Boundary terms in a cluster bound for the Hubbard model on a chain with triangles, 7-rings and five sites per cell at n = 1

Spin-½ electrons move on an infinite one-dimensional lattice with sites A, B, C, D and E in each cell. Each cell's bonds, with the far end's cell offset in brackets, are of four types:
  α: A–D, A–E
  β: B–C, C–B(1)
  γ: D–E
  δ: C–E(1), D–C(1)
Coordination numbers are 2 for A and B, 4 for C, and 3 for D and E.

  H = −Σ_bonds t T_ij + Σ_sites U d_i,

with T_ij = Σ_σ (c†_iσ c_jσ + h.c.), n_i = n_i↑ + n_i↓ and d_i = n_i↑ n_i↓. Here t = 1 and U = 8. There is n = 1 electron per site, and e is the ground-state energy per site.

Take the cluster C0 A1 B1 D1 E1 C2, with sites numbered 1 to 6 in that order. Sites are named by position, so B1 is site B of cell 1. Which equalities between the means of equivalent operators raise its lower bound on e most, starting from equal weights?

Bounds are rounded outwards (lower ones down, upper ones up). Gaps and percentages come from the printed numbers.

Averaging a ground state over the lattice's symmetries keeps its energy and gives equivalent terms equal means. The equivalent sites are D ~ E. So if a cluster operator h has the same total coefficient, for each type of term, as one cell of H − μ Σ n_i, then 5e − 5μ = ⟨h⟩, which is at least the lowest level λ of h over all sectors of particle number and Sᶻ. Each bound has its own best μ, and a cluster's means refer to a mixture of the lowest states of h with the right density. The cluster has the bonds α 24 25, β 13, γ 45, δ 15 46. Equal weights give
  h = −(T_15 + T_24 + T_25 + T_45 + T_46) − 2 T_13 + 8(d_2 + d_3 + d_4 + d_5) + 4(d_1 + d_6) − μ[(n_2 + n_3 + n_4 + n_5) + 0.5(n_1 + n_6)],
and e ≥ −0.7012 at μ ≈ 4.29. The largest sector has 400 states. Some of the means that should agree are (uncertified)
  d_1 0.104, d_6 0.051;
  d_4 0.063, d_5 0.041;
  T_24 0.261, T_25 0.885;
  T_15 0.372, T_46 1.124;
  n_1 0.992, n_6 1.008;
  n_4 1.014, n_5 0.990.

Upper bounds come from trial states. Uncorrelated sites, filled at random so as to minimize just the on-site terms, have energy 0. A Hartree–Fock state (local spins up to 0.47, a net spin of 0.10 per site) gives e ≤ −0.2950. Matrix-product states of bond dimension 16, 40 and 100 give e ≤ −0.3513, −0.3651 and −0.3667, the last with Sᶻ = 1/2 per cell. A gap is the distance from a lower bound to −0.3667, relative to the energy 0.3667 gained over the uncorrelated sites.

If operators F and G are equivalent in the lattice, a multiple of F − G may be added to h, and the best one forces ⟨F⟩ = ⟨G⟩. We write S_i for the spin at i, X_ij = Σ_σ (c†_iσ c_jσ + h.c.) n_i,−σ, Y_ij = Σ_σ (c†_iσ c_jσ + h.c.)(n_i,−σ − n_j,−σ)² and S_ij = ½ c†_i σ c_j + h.c. (σ being the Pauli matrices). For the five types of operator whose means disagree most, among simple ones on up to three orbitals, imposing just the most violated relation gives
  Y_46 − Y_15, with mean 0.806: e ≥ −0.6542;
  T_46 − T_15, with mean 0.752: e ≥ −0.6625;
  n_2 T_46 − n_2 T_15, with mean 0.745: e ≥ −0.6637;
  n_1 T_46 − n_6 T_15, with mean 0.740: e ≥ −0.6661;
  n_5 T_46 − n_4 T_15, with mean 0.737: e ≥ −0.6657.
Each step below makes such trials and keeps the best, reoptimizing all coefficients. An arrow is a translation, and ~ another symmetry.
step | F | G | their sites | ⟨F⟩, ⟨G⟩ before | both after | lower bound | its rise as a share of the starting gap
1 | Y_46 | Y_15 | D1 C2 ~ C0 E1 | 1.093, 0.287 | 0.588 | −0.6542 | 14%
2 | n_4 S_1·S_5 | n_5 S_4·S_6 | D1 C0 E1 ~ E1 D1 C2 | −0.192, −0.664 | −0.226 | −0.6328 | 6.4%
3 | n_6 T_24 | n_1 T_25 | C2 A1 D1 ~ C0 A1 E1 | 0.841, 0.437 | 0.663 | −0.6311 | 0.5%
4 | n_5 d_1 | n_4 d_6 | E1 C0 ~ D1 C2 | 0.087, 0.004 | 0.060 | −0.6036 | 8.2%
5 | X_14 | X_65 | C0 D1 ~ C2 E1 | −0.031, −0.210 | −0.017 | −0.6018 | 0.5%
6 | n_5 S_1·S_2 | n_4 S_2·S_6 | E1 C0 A1 ~ D1 A1 C2 | 0.074, −0.193 | 0.056 | −0.5992 | 0.8%
7 | n_4 n_6 | n_1 n_5 | D1 C2 ~ C0 E1 | 1.027, 0.913 | 0.972 | −0.5844 | 4.4%
8 | n_5 n_6 | n_1 n_4 | E1 C2 ~ C0 D1 | 1.050, 0.972 | 1.009 | −0.5819 | 0.7%
9 | X_46 | X_51 | D1 C2 ~ E1 C0 | 0.355, 0.297 | 0.326 | −0.5795 | 0.7%
10 | S_5·S_12 | S_4·S_26 | E1 C0 A1 ~ D1 A1 C2 | −0.080, −0.116 | −0.091 | −0.5791 | 0.1%
11 | X_15 | X_64 | C0 E1 ~ C2 D1 | 0.351, 0.311 | 0.328 | −0.5780 | 0.3%
12 | n_4 S_2·S_5 | n_5 S_2·S_4 | D1 A1 E1 ~ E1 A1 D1 | −0.294, −0.351 | −0.312 | −0.5778 | 0.1%

At step 7 the largest mismatch, 0.129 between n_6 T_25 and n_1 T_24, would have gained 0.0048, against 0.0148 for the one kept. Steps 1, 2, 3, 4, 5, 6, 7, 8, 9, 10, 11 and 12 bring in operators that h did not contain. Rounded to three decimals, the final certificate, at μ = 4.18, adds to h
  0.272(Y_46 − Y_15) + 0.436(n_4 S_1·S_5 − n_5 S_4·S_6) + 0.013(n_6 T_24 − n_1 T_25) + 3.636(n_5 d_1 − n_4 d_6) + 0.098(X_14 − X_65) + 0.043(n_5 S_1·S_2 − n_4 S_2·S_6) + 1.137(n_4 n_6 − n_1 n_5) + 0.762(n_5 n_6 − n_1 n_4) + 0.27(X_46 − X_51) + 0.167(S_5·S_12 − S_4·S_26) + 0.235(X_15 − X_64) + 0.042(n_4 S_2·S_5 − n_5 S_2·S_4).
With 0, 1, 2, … electrons the lowest levels are about 0.00, −6.40, −12.30, −17.39, −21.22, −23.790, −23.789, −23.788, −22.23, −19.45, −15.39, −9.62, −1.80. The proved minimum gives e ≥ [−23.7896 + 4.18 × 5]/5 ≥ −0.5780. A separate certificate, not shown, has less rounded coefficients, and its own minimum over all particle numbers gives −0.5778.

Optimizing the weights of H's terms imposes 6 relations and gives −0.5829. Whole families, with P_ij = c†_i↑ c†_i↓ c_j↓ c_j↑ + h.c. and R_kij = c†_k↑ c†_k↓ (c_i↓ c_j↑ + c_j↓ c_i↑) + h.c., add to that:
family | more relations | lower bound | share of that gap closed
+ n_k S_i·S_j | 14 | −0.5756 | 3.4%
+ S_i·S_j | 4 | −0.5757 | 3.3%
+ d_k S_i·S_j | 14 | −0.5783 | 2.1%
+ S_k·S_ij | 14 | −0.5784 | 2.1%
+ n_i n_j | 4 | −0.5785 | 2.0%
+ n_i d_j | 10 | −0.5786 | 2.0%
+ P_ij | 4 | −0.5794 | 1.6%
+ n_k n_i n_j | 4 | −0.5798 | 1.4%
+ Y_ij | 4 | −0.5810 | 0.9%
+ X_ij | 10 | −0.5812 | 0.8%
+ d_k T_ij | 14 | −0.5815 | 0.6%
+ R_kij | 14 | −0.5822 | 0.3%
+ n_k T_ij | 14 | −0.5825 | 0.2%
+ d_i d_j | 4 | −0.5826 | 0.1%
+ the families on up to two orbitals together | 42 | −0.5747 | 3.8%
+ the families on up to three orbitals together | 130 | −0.5743 | 4.0%
The first eight families' largest mismatches at the optimized weights are n_4 S_1·S_5 −0.252 against n_5 S_4·S_6 −0.534; S_1·S_5 −0.251 against S_4·S_6 −0.529; d_6 S_1·S_5 −0.024 against d_1 S_4·S_6 −0.046; S_6·S_45 0.091 against S_1·S_45 0.030; n_2 n_5 0.960 against n_2 n_4 0.947; n_2 d_5 0.030 against n_2 d_4 0.023; P_15 0.044 against P_46 0.032; n_2 n_5 n_6 0.960 against n_1 n_2 n_4 0.942.
The family T_ij, with two relations, gains next to nothing alone and has no row. The last row took 15 s from a warm start, and the twelve chosen relations reach 97% of its gain over their starting point.

The gap 0.2076 of the best bound splits among the terms of H by the difference of their uncertified means:
term | coefficient per site | mean in the bound | in the best trial state | part of the gap
d_i on A | 1.6 | 0.0321 | 0.0307 | −0.002
d_i on B | 1.6 | 0.0659 | 0.0331 | −0.052
d_i on C | 1.6 | 0.0860 | 0.0623 | −0.038
d_i on D and E | 3.2 | 0.0499 | 0.0404 | −0.030
T_ij on α bonds | −0.4 | 0.6313 | 0.6406 | −0.004
T_ij on β bonds | −0.4 | 1.2369 | 0.5315 | 0.282
T_ij on γ bonds | −0.2 | 0.1221 | 0.0793 | 0.009
T_ij on δ bonds | −0.4 | 0.6412 | 0.5331 | 0.043

Result: −0.5743 ≤ e ≤ −0.3667, a gap of 57%. The lower bound comes from adding the families on up to three orbitals together, by a separate certificate that is not shown. The best mean-field energy found, −0.2950, is too high by 0.0717 to 0.2793.